Counting the levels of the attractive Hellmann potential

In the continuum in three dimensions, H = −½∇² + V(r) in atomic units, with V(r) = −(1 + 0.5e^(−r))/r. For E = −0.01, −0.02 and −0.04, limit the number N(ℓ) of levels below E with angular momentum ℓ, and the total Σ(2ℓ + 1)N(ℓ).

Limits and their constants are rounded outwards to the digits shown (lower ones down, upper ones up), before being turned into whole counts; bounds on q may have an extra margin. The tables' limits and the percentages come from the printed numbers.

In t = ln r, N(ℓ) counts the levels of −d²/dt² − q below −λ², where λ = ℓ + ½ and q = r²(E − V)/0.5. At E = −0.01, q = r(2 − 0.02r + e^(−r)), which peaks at r ≈ 50 and vanishes at 100. As q ≤ 50.01 ≤ 7.5², only ℓ ≤ 6 can count (Hardy). Each nodal interval needs its own share of ∫q₊^p dt, where q₊ = max(q, 0) (Bargmann for p = 1, otherwise Glaser–Martin–Grosse–Thirring):
∫q₊ dt ≈ 101.00, times 1/2, gives N ≤ 50.51/λ
∫q₊² dt ≈ 3337.5, times 3/16, gives N ≤ 625.8/λ³
∫q₊⁴ dt ≈ 5714500, times 945/8192, gives N ≤ 659300/λ⁷
∫√q₊ dt ≈ 22.796, times 2/π, gives N ≤ 14.52, as V is monotonic (Calogero–Cohn)
Solvable wells in t, with y ∝ r^b, give both limits. Morse's c + A(2y − y²) has ⌈(√A − √(λ² − c))/|b| − ½⌉ levels. A negative count means none. Interval arithmetic proves:
(a) Aimed at ℓ = 0, y = r/50 allows q ≥ 50(2y − y²), so N ≥ ⌈6.571 − λ⌉.
(b) Aimed at ℓ = 4, y = r/50 allows q ≤ 0.37 + 50(2y − y²), so N ≤ ⌈6.572 − √(λ² − 0.37)⌉ for λ² > 0.37.
(c) Aimed at ℓ = 0, y = r/59 allows q ≤ 0.21 + 65(2y − y²), so N ≤ ⌈7.563 − √(λ² − 0.21)⌉.
The table has the three integral limits that depend on λ, which are to be rounded down, and the lettered ones, which are to be rounded up. Then come the range that all the limits prove, Calogero and Cohn's included, and the true N from a validated node count.
ℓ | p=1 | p=2 | p=4 | (a) | (b) | (c) | proved | N
0 | 101.1 | 5010 | 84400000 | 6.07 | none | 7.37 | 7–8 | 7
1 | 33.7 | 186 | 38600 | 5.07 | 5.21 | 6.14 | 6 | 6
2 | 20.3 | 40.1 | 1090 | 4.07 | 4.15 | 5.11 | 5 | 5
3 | 14.5 | 14.6 | 103 | 3.07 | 3.13 | 4.10 | 4 | 4
4 | 11.3 | 6.87 | 17.7 | 2.07 | 2.12 | 3.09 | 3 | 3
5 | 9.19 | 3.77 | 4.34 | 1.07 | 1.11 | 2.09 | 2 | 2
6 | 7.78 | 2.28 | 1.35 | 0.07 | 0.11 | 1.08 | 1 | 1
The total, 140, is bracketed by 7 + 18 + 25 + 28 + 27 + 22 + 13 = 140 and 8 + 18 + 25 + 28 + 27 + 22 + 13 = 141. For ℓ ≤ 6, Bargmann alone allows 687, and all the integrals 324. Numerically, as λ rises from ½, N drops at λ ≈ 0.73, 1.63, 2.58, 3.57, 4.57, 5.57 and 6.57. These have Σλ ≈ 25.22 and Σλ³ ≈ 619.2, which are 50% and 99% of their Lieb–Thirring limits, 50.51 and 625.8.

At E = −0.02, q = r(2 − 0.04r + e^(−r)), which peaks at r ≈ 25 and vanishes at 50.0. As q ≤ 25.01 ≤ 5.5², only ℓ ≤ 4 can count. The integrals are about 51.000, 837.42, 357300 and 16.291, so N ≤ 25.51/λ, 157.1/λ³, 41220/λ⁷ and 10.38.
(a) Aimed at ℓ = 0, y = r/25 allows q ≥ 25(2y − y²), so N ≥ ⌈4.500 − λ⌉.
(b) Aimed at ℓ = 3, y = r/25 allows q ≤ 1.01 + 24(2y − y²), so N ≤ ⌈4.399 − √(λ² − 1.01)⌉ for λ² > 1.01.
(c) Aimed at ℓ = 0, y = r/29 allows q ≤ 0.17 + 33(2y − y²), so N ≤ ⌈5.245 − √(λ² − 0.17)⌉.
ℓ | p=1 | p=2 | p=4 | (a) | (b) | (c) | proved | N
0 | 51.1 | 1260 | 5280000 | 4.00 | none | 4.97 | 4–5 | 5
1 | 17.1 | 46.6 | 2420 | 3.00 | 3.29 | 3.81 | 3–4 | 4
2 | 10.3 | 10.1 | 67.6 | 2.00 | 2.11 | 2.78 | 2–3 | 3
3 | 7.29 | 3.67 | 6.41 | 1.00 | 1.05 | 1.77 | 1–2 | 2
4 | 5.67 | 1.73 | 1.11 | 0.00 | 0.02 | 0.77 | 0–1 | 1
The total, 55, is bracketed by 4 + 9 + 10 + 7 = 30 and 5 + 12 + 15 + 14 + 9 = 55.

At E = −0.04, q = r(2 − 0.08r + e^(−r)), which peaks at r ≈ 12 and vanishes at 25.0. As q ≤ 12.51 ≤ 4.5², only ℓ ≤ 3 can count. The integrals are about 26.000, 212.26, 22446 and 11.693, so N ≤ 13.01/λ, 39.80/λ³, 2590/λ⁷ and 7.45.
(a) Aimed at ℓ = 0, y = r/12 allows q ≥ 12(2y − y²), so N ≥ ⌈2.964 − λ⌉.
(b) Aimed at ℓ = 2, y = r/14 allows q ≤ 1.1 + 12(2y − y²), so N ≤ ⌈2.965 − √(λ² − 1.1)⌉ for λ² > 1.1.
(c) Aimed at ℓ = 0, y = r/15 allows q ≤ 0.17 + 17(2y − y²), so N ≤ ⌈3.624 − √(λ² − 0.17)⌉.
ℓ | p=1 | p=2 | p=4 | (a) | (b) | (c) | proved | N
0 | 26.1 | 319 | 332000 | 2.46 | none | 3.35 | 3–4 | 3
1 | 8.68 | 11.8 | 152 | 1.46 | 1.90 | 2.19 | 2 | 2
2 | 5.21 | 2.55 | 4.25 | 0.46 | 0.70 | 1.16 | 1 | 1
3 | 3.72 | 0.93 | 0.41 | −0.54 | −0.37 | 0.15 | 0 | 0
The total, 14, is bracketed by 3 + 6 + 5 = 14 and 4 + 6 + 5 = 15.

Where the rounded working above lands on a short decimal, the bound is taken one unit further out, to allow for the digits not shown.